Weighted Anderson clusters for the spin-(½, 1, ½, ½, ½) Heisenberg Lieb ladder

Each cell n ∈ ℤ has spins aₙ, bₙ, cₙ, dₙ and fₙ of lengths ½, 1, ½, ½ and ½ (ħ = 1), and

H = Σₙ [aₙ·dₙ + dₙ·aₙ₊₁ + cₙ·fₙ + fₙ·cₙ₊₁ + 0.75 (aₙ·bₙ + bₙ·cₙ)].

Bound the ground-state energy per cell, e, by sharing each coupling among its copies in a finite cluster, equally and then optimally.

Gaps and percentage ranges come from the printed, rounded bounds, and the ranges are rounded outwards (lower ends down, upper ends up).

If the translates of K add up to H, then e is at least K's lowest level. All bounds are verified and rounded outwards. On the consecutive sites d₁, f₁, a₂, b₂, c₂, d₂, f₂ (written d₁…f₂), equal shares give

K = a₂·d₂ + d₁·a₂ + c₂·f₂ + f₁·c₂ + (3/4) (a₂·b₂ + b₂·c₂).

The sectors of K begin at −2 for total spin 0 (9 multiplets), −2.388 for 1 (19), −2.6251 for 2 (15), −0.616 for 3 (6) and 1.75 for 4 (1). So e ≥ −2.626.

On c₁…f₂, equal shares give

K = a₂·d₂ + d₁·a₂ + (1/2) (c₁·f₁ + c₂·f₂) + f₁·c₂ + (3/4) (a₂·b₂ + b₂·c₂).

The sectors of K begin at −2.516 for total spin ½ (28 multiplets), −2.681 for 3/2 (34), −2.362 for 5/2 (21), −0.542 for 7/2 (7) and 1.75 for 9/2 (1). So e ≥ −2.681.

The lowest multiplet has ⟨c₁·f₁⟩ = −0.58 and ⟨c₂·f₂⟩ = −0.30. To first order, moving part of a positive coupling to a copy with a higher mean raises the level. Optimizing and rounding gives

K = a₂·d₂ + d₁·a₂ + 0.1 c₁·f₁ + 0.9 c₂·f₂ + f₁·c₂ + 0.75 a₂·b₂ + 0.75 b₂·c₂.

The sectors of K begin at −2.373 for total spin ½, −2.6203 for 3/2, −2.563 for 5/2, −0.591 for 7/2 and 1.75 for 9/2. So e ≥ −2.621.

Matrix-product states of bond dimension χ give e ≤ −2.185 (χ = 2), −2.508 (χ = 4), −2.520 (χ = 8) and −2.522 (χ = 16 to 48). For 11 of the 24 clusters tried, picked by their results, the table has the lower bound with equal shares, that level's total spin, and the bound with optimized shares. A gap is the distance to −2.522 as a fraction of |e| ≈ 2.522.

cluster | spins | states | equal shares | total spin | gap | optimized | gap | time
d₁…f₂ | 7 | 192 | −2.626 | 2 | 4.1% | −2.626 | 4.1% | 0.01 s
c₁…f₂ | 8 | 384 | −2.681 | 3/2 | 6.3% | −2.621 | 3.9% | 0.03 s
d₁…a₃ | 8 | 384 | −2.681 | 3/2 | 6.3% | −2.621 | 3.9% | 0.02 s
a₁…c₂ | 8 | 576 | −2.889 | 1 | 15% | −2.889 | 15% | 0.01 s
b₁…d₂ | 8 | 576 | −2.756 | 2 | 9.3% | −2.754 | 9.2% | 0.02 s
f₁…b₃ | 8 | 576 | −2.756 | 2 | 9.3% | −2.754 | 9.2% | 0.02 s
b₁…f₂ | 9 | 1152 | −2.691 | 5/2 | 6.7% | −2.616 | 3.7% | 0.07 s
a₁…f₂ | 10 | 2304 | −2.730 | 2 | 8.2% | −2.608 | 3.4% | 0.1 s
a₁…a₃ | 11 | 4608 | −2.791 | 3/2 | 11% | −2.604 | 3.3% | 0.2 s
d₁…f₃ | 12 | 9216 | −2.579 | 3 | 2.3% | −2.564 | 1.7% | 0.3 s
c₁…f₃ | 13 | 18432 | −2.626 | 5/2 | 4.1% | −2.562 | 1.6% | 0.8 s

So −2.562 ≤ e ≤ −2.522. The lower bound comes from the row c₁…f₃, whose shares are listed below. The cluster a₁…c₂, which cuts d₀·a₁, f₀·c₁ on the left and a₂·d₂, c₂·f₂ on the right, leaves an optimized gap of 0.367, which is 3.7 times the 0.099 of c₁…f₂, which cuts a₁·d₁, f₀·c₁, b₁·c₁ on the left and d₂·a₃, f₂·c₃ on the right. On a₁…f₂ optimizing gains 0.122. With the rest kept equal, reweighting aₙ·dₙ and cₙ·fₙ alone recovers 1% of the unrounded gain; aₙ·bₙ and bₙ·cₙ alone, 62% (separate gains need not add up).

On c₁…f₃, the rounded shares below, listed from left to right, prove e ≥ −2.562. At the optimum, some state of the lowest level gives all copies of a term one mean. The means are uncertified.

term | copies' means at equal shares | new shares | common mean at the optimum | trial state
aₙ·dₙ | −0.35, −0.45 | 0.59, 0.41 | −0.392 | −0.373
dₙ·aₙ₊₁ | −0.45, −0.36 | 0.42, 0.58 | −0.392 | −0.373
cₙ·fₙ | −0.63, −0.28, −0.34 | 0.04, 0.58, 0.38 | −0.385 | −0.373
fₙ·cₙ₊₁ | −0.31, −0.42 | 0.46, 0.54 | −0.393 | −0.373
aₙ·bₙ | −0.63, −0.64 | 0.38, 0.37 | −0.662 | −0.687
bₙ·cₙ | −0.79, −0.69 | 0.4, 0.35 | −0.670 | −0.687

The classical energy is −1.75, so fluctuations deepen it by 44.1 to 46.4%. Linear spin-wave theory gives −2.4897, above [−2.562, −2.522].

With coupling J on aₙ·bₙ and bₙ·cₙ, the cluster c₁…f₂ has these rounded best shares. The upper bounds use χ ≤ 16.

J | equal-share bound | shares of cₙ·fₙ | e ≥ | e ≤
0.375 | −2.232 | 0.25, 0.75 | −2.213 | −2.058
1.125 | −3.239 | 0, 1 | −3.137 | −3.073
1.5 | −3.861 | 0, 1 | −3.720 | −3.680
2.25 | −5.207 | 0, 1 | −5.009 | −4.991